Two unequal rooms joined by two doors

The hard box 0 < x < 15, 0 < y < 6 has a thin hard wall at x = 8, open for 0 < y < 1 and 4 < y < 5. Bound the lowest levels of the continuum −∇².

Bounds, including those on the lowest level's shift, are rounded outwards (lower ones down, upper ones up). Gaps, percentages and the shift come from the printed numbers.

Without the wall, the first levels are 29π²/900 = 0.3180 and 41π²/900 = 0.4496. With the doors shut, the first is 25π²/576 = 0.428368. At energy E, the mode sin qy with q = mπ/6 has κ = √(q² − E), and with unit value at the wall and zero at both ends, its slope drops there by D = κ(coth 8κ + coth 7κ).

Weinstein's method lowers the levels by relaxing ψ = 0 on the wall to the single condition ∫gψ dy = 0. Take g = 4 on (1, 1.25), 5 on (1.25, 3.75), 12 on (3.75, 4), 8 on (5, 5.25) and 2 on (5.25, 6), so that G = ∫g sin qy dy = [4 cos(q) + cos(5q/4) + 7 cos(15q/4) − 12 cos(4q) + 8 cos(5q) − 6 cos(21q/4) − 2 cos(6q)]/q. At E = 0.426:

m | κ | D | G | G²/D ≤
1 | 0.389672i | −16.98 | 15.649 | −14.42
2 | 0.8189 | 1.638 | 1.018 | 0.64
3 | 1.429 | 2.858 | −1.031 | 0.38
4 | 1.990 | 3.980 | −1.368 | 0.48
5 | 2.5353 | 5.071 | 0.653 | 0.09
6 | 3.073 | 6.146 | −5.575 | 5.06
7 | 3.6066 | 7.213 | 2.311 | 0.75
8 | 4.1376 | 8.275 | −0.597 | 0.05
9 | 4.667 | 9.334 | −2.534 | 0.69
10 | 5.195 | 10.39 | 3.850 | 1.43

The later terms add at most 2.27, for a total of at most −2.58. A negative total means that the constraint removes the one level below E, so λ₁ ≥ 0.426. From above, let ψ solve −∇²ψ = Eψ in each room. Across the doors it is piecewise linear, with 0 at the ends and 1 at 0.5 and 3 at 4.5. Its transform is F = [4 sin(q/2) − 2 sin(q) − 6 sin(4q) + 12 sin(9q/2) − 6 sin(5q)]/q². At E = 0.428:

m | κ | D | F | F²D ≤
1 | 0.3922299i | −105.44 | 1.1833 | −147.6
2 | 0.8177 | 1.635 | −1.222 | 2.5
3 | 1.428 | 2.856 | 1.343 | 5.2
4 | 1.9896 | 3.979 | 0.395 | 0.7
5 | 2.535 | 5.070 | −0.500 | 1.3
6 | 3.0727 | 6.145 | 1.621 | 16.2
7 | 3.6063 | 7.213 | −0.433 | 1.4
8 | 4.1374 | 8.275 | 0.296 | 0.8
9 | 4.667 | 9.334 | 0.870 | 7.1
10 | 5.195 | 10.39 | −0.681 | 4.9

The later terms add at most 11.3, for a total of at most −96.2. This has the sign of ∫|∇ψ|² − Eψ², so λ₁ ≤ 0.428. With several functions of each kind the sums become matrices, whose negative eigenvalues count the levels. The first row below starts afresh, with a constant g on each piece of wall and a single hat function in each door, and later rows subdivide these, most finely near the wall's tips.

functions g, ψ | λ₁ | λ₂ | λ₃ | λ₄ | λ₁'s gap/shift | time
2, 2 | 0.4253 to 0.4273 | 0.4716 to 0.4741 | 0.875 to 0.887 | 1.054 to 1.074 | 128% | 0.1 s
9, 5 | 0.42661 to 0.42703 | 0.4731 to 0.4737 | 0.8835 to 0.8854 | 1.069 to 1.072 | 27% | 0.1 s
18, 12 | 0.42675 to 0.42686 | 0.4733 to 0.4735 | 0.8841 to 0.8847 | 1.069 to 1.071 | 7.1% | 0.2 s
37, 29 | 0.4268016 to 0.4268100 | 0.4733 to 0.4735 | 0.8843 to 0.8845 | 1.070 to 1.071 | 0.54% | 0.4 s

The shift of λ₁ from the shut room is 0.001558 to 0.001567, and the table divides by the first. That is 1.4% of what removing the wall would give, with 33% of it open.